Choosing moments to bound the energy of the cation of m-xylylene in the Hubbard model

The neutral parent is C₈H₈, with the SMILES [CH2]c1cccc([CH2])c1. Its eight carbons, numbered in that order, have one π orbital each, and the eight bonds are 1–2–…–7, 2–8 and 6–8. The Hamiltonian is H = −t Σ hᵢⱼ + U Σ nᵢ↑nᵢ↓, where hᵢⱼ = Σσ (c†ᵢσ cⱼσ + h.c.) hops along a bond. Here t = 1 and U = 1.5, so energies are in units of t.

E₀ is the lowest energy of this finite lattice model with seven π electrons. Which of 12 families of constraints raise a lower bound on it most cheaply?

Bounds are rounded outwards (lower ones down, upper ones up), and in the table of candidates, shares between 1.5% and 2% are rounded down. Unless stated otherwise, gaps and percentages come from the printed numbers.

The Hückel levels are ±2.175, ±1.414, ±1.126 and 0 (twice), so seven free electrons leave an open shell, with one in the two orbitals at 0, at a total of −9.43. With the interaction, the best determinant found gives E₀ ≤ −7.2622, and a Lanczos vector of spin 1/2 over 3920 determinants gives E₀ ≤ −7.5215. Their difference, 0.2593, serves as the correlation energy.

A ground state chosen with total Sᶻ = ½ makes the matrix ⟨A†B⟩ positive semidefinite for A, B in any list of operators, and has ⟨A†(Σnᵢ − 7)⟩ = ⟨A†(Sᶻ − ½)⟩ = 0, so the least ⟨H⟩ under these conditions is a lower bound. The first list has 1, cᵢσ, nᵢ, nᵢ↑nᵢ↓, cᵢ↑cᵢ↓, the spins Sᵢ and their adjoints. Averaging over the symmetry (1↔7, 2↔6, 3↔5) leaves 214 unknown moments, and the bound is −9.4312, which up to rounding is no better than dropping the interaction. No state has the optimal moments found. They make atom 2 empty, single and double with probabilities p₀ = 0.000, p₁ = 1.000 and p₂ = 0.000, for which Cauchy–Schwarz limits √(⟨h₁₂⟩² + ⟨h₂₃⟩² + ⟨h₂₈⟩²) to √(8p₁)(√p₀ + √p₂) = 0.00, yet they have √(1.257² + 1.010² + 1.101²) = 1.95.

At atom 2 the equations of motion are
  [c₂↑, H] = −c₁↑ − c₃↑ − c₈↑ + 1.5n₂↓c₂↑,
  [n₂↓c₂↑, H] = 1.5n₂↓c₂↑ − (n₂↓c₁↑ − S⁻₂c₁↓ + c†₁↓c₂↑c₂↓) − (n₂↓c₃↑ − S⁻₂c₃↓ + c†₃↓c₂↑c₂↓) − (n₂↓c₈↑ − S⁻₂c₈↓ + c†₈↓c₂↑c₂↓).
They suggest some of these 12 candidates, each taken together with adjoints, spin-rotated images and i ↔ j:
- Hubbard operators: nᵢ↓cᵢ↑ on the 8 atoms
- bond hops: c†ᵢσ cⱼσ′ on the 8 bonds
- bond pairs: cᵢσ cⱼσ′ on the 8 bonds
- spin-dressed electrons: Sᶻᵢcⱼ↑ + S⁻ᵢcⱼ↓ on the 8 bonds
- charge-dressed electrons: nᵢcⱼ↑ on the 8 bonds
- pair-dressed holes: c†ⱼ↓cᵢ↑cᵢ↓ on the 8 bonds
- electron triples: cᵢ↑cᵢ↓cⱼ↑ on the 8 bonds
- distant charge dressings: nᵢcₖ↑ on the 10 pairs i, k two bonds apart
- distant pairs: cᵢσ cₖσ′ on the 10 pairs i, k two bonds apart
- two-site density matrices: ρ ⪰ 0 on the 8 bonds
- three-site density matrices: ρ ⪰ 0 on the 10 connected triples
- stationarity conditions: ⟨[H, A†B]⟩ = 0, true of any eigenstate, for A and B of the form cᵢ↑ or nᵢ↓cᵢ↑

Each round tries every candidate left. The table gives the share of the remaining gap that it closes, and in brackets the moments that it adds. Of those that close at least 2% and a third of the round's largest share, the best per added moment is kept. A row ends when its family is kept. We stop after six rounds. Figures for sets whose bounds aren't printed use unrounded values.

candidate | round 1 | round 2 | round 3 | round 4 | round 5 | round 6
Hubbard operators | 85% (90) | 77% (66)
bond hops | 69% (366) | 53% (350) | 1% (350) | 1% (304) | 1.8% (291) | 2% (278)
bond pairs | 30% (156) | 19% (140) | 0.1% (140) | <0.1% (124) | 0.2% (120) | 5% (92)
spin-dressed electrons | 0% (246) | 38% (222) | 51% (318)
charge-dressed electrons | 36% (232) | 18% (208) | 17% (304) | 11% (466) | 14% (462) | 31% (530)
pair-dressed holes | 46% (214) | 24% (198) | 18% (294) | 18% (466) | 18% (453)
electron triples | 0% (168) | 1.8% (152) | 0% (152) | 0% (140) | 0% (136) | 5% (76)
distant charge dressings | 0.1% (318) | 1% (318) | 8% (382) | 3% (643) | 3% (643) | 11% (811)
distant pairs | 0% (224) | 1.7% (224) | 0% (204) | 0% (204) | 0% (203) | 0% (174)
two-site density matrices | 36% (24)
three-site density matrices | 67% (908) | 48% (884) | 27% (852) | 16% (722) | 23% (697) | 23% (576)
stationarity conditions | 0% (110) | 1% (102) | 10% (81) | 7% (81)

round | added | moments | largest block | seconds for the kept set | E₀ ≥ | gap/correlation energy
1 | two-site density matrices | 238 | 14 | 0.3 | −8.7398 | 470%
2 | Hubbard operators | 304 | 14 | 0.3 | −7.8004 | 108%
3 | spin-dressed electrons | 622 | 18 | 1 | −7.6571 | 52%
4 | stationarity conditions | 703 | 18 | 1.2 | −7.6476 | 49%
5 | pair-dressed holes | 1156 | 26 | 4.0 | −7.6255 | 40%
6 | charge-dressed electrons | 1686 | 34 | 7.0 | −7.5932 | 28%

The spin-dressed electrons work together with the two-site density matrices: they raise the bound by under 0.001 in round 1, but by 0.457 in round 2. Once the Hubbard operators are in, the gain from bond hops falls from 0.641 to 0.004. Leaving one family out of the final set multiplies its gap by 1.00 (two-site density matrices), 4.0 (Hubbard operators), 2.4 (spin-dressed electrons), 1.27 (stationarity conditions), 1.51 (pair-dressed holes) and 1.45 (charge-dressed electrons).

Here are some uncertified moments of the optima found, beside the symmetry-averaged trial state's. Some spin correlations are left out.

moment | round 1 | round 2 | round 6 | trial state
⟨n₁⟩ | 0.716 | 0.854 | 0.818 | 0.810
⟨n₂⟩ | 0.936 | 0.903 | 0.941 | 0.952
⟨n₃⟩ | 0.901 | 0.858 | 0.823 | 0.785
⟨n₄⟩ | 0.982 | 0.893 | 0.936 | 0.943
⟨n₈⟩ | 0.911 | 0.877 | 0.900 | 0.963
⟨n₁↑n₁↓⟩ | 0.031 | 0.045 | 0.067 | 0.074
⟨n₂↑n₂↓⟩ | 0.066 | 0.165 | 0.182 | 0.188
⟨n₃↑n₃↓⟩ | 0.034 | 0.083 | 0.111 | 0.110
⟨n₄↑n₄↓⟩ | 0.085 | 0.140 | 0.168 | 0.175
⟨n₈↑n₈↓⟩ | 0.028 | 0.071 | 0.122 | 0.155
⟨h₁₂⟩ | 1.057 | 1.223 | 1.228 | 1.221
⟨h₂₃⟩ | 1.187 | 0.980 | 0.978 | 0.976
⟨h₂₈⟩ | 1.120 | 1.032 | 1.052 | 1.063
⟨h₃₄⟩ | 1.288 | 1.262 | 1.296 | 1.306
⟨S₁·S₂⟩ | – | – | −0.207 | −0.202
⟨S₂·S₃⟩ | – | – | −0.122 | −0.111
⟨S₂·S₈⟩ | – | – | −0.148 | −0.150
⟨S₃·S₄⟩ | – | – | −0.224 | −0.214

With the multipliers checked in interval arithmetic, the families kept give −7.5932 ≤ E₀ ≤ −7.5215. For other values of U, here is the bracket with the first list and Hubbard operators, and the share of it that one more family closes.

U | 1 | 2 | 4 | 8 | 16
E₀ ≤ | −8.090 | −7.015 | −5.530 | −4.104 | −3.163
E₀ ≥ | −8.242 | −7.454 | −6.450 | −5.431 | −4.664
bond hops | 1% | 5% | 7% | 3% | 2%
bond pairs | 0% | 0% | 0% | 0% | 0%
spin-dressed electrons | 47% | 52% | 52% | 52% | 53%
charge-dressed electrons | 21% | 17% | 15% | 20% | 34%
pair-dressed holes | 16% | 10% | 7% | 5% | 3%
electron triples | 0% | 0% | 0% | 0% | 0%
distant charge dressings | 12% | 9% | 6% | 4% | 6%
distant pairs | 0% | 0% | 0% | 0% | 0%
two-site density matrices | 4% | 6% | 14% | 33% | 56%
three-site density matrices | 26% | 34% | 43% | 58% | 74%
stationarity conditions | 6% | 2% | 1% | 1% | 2%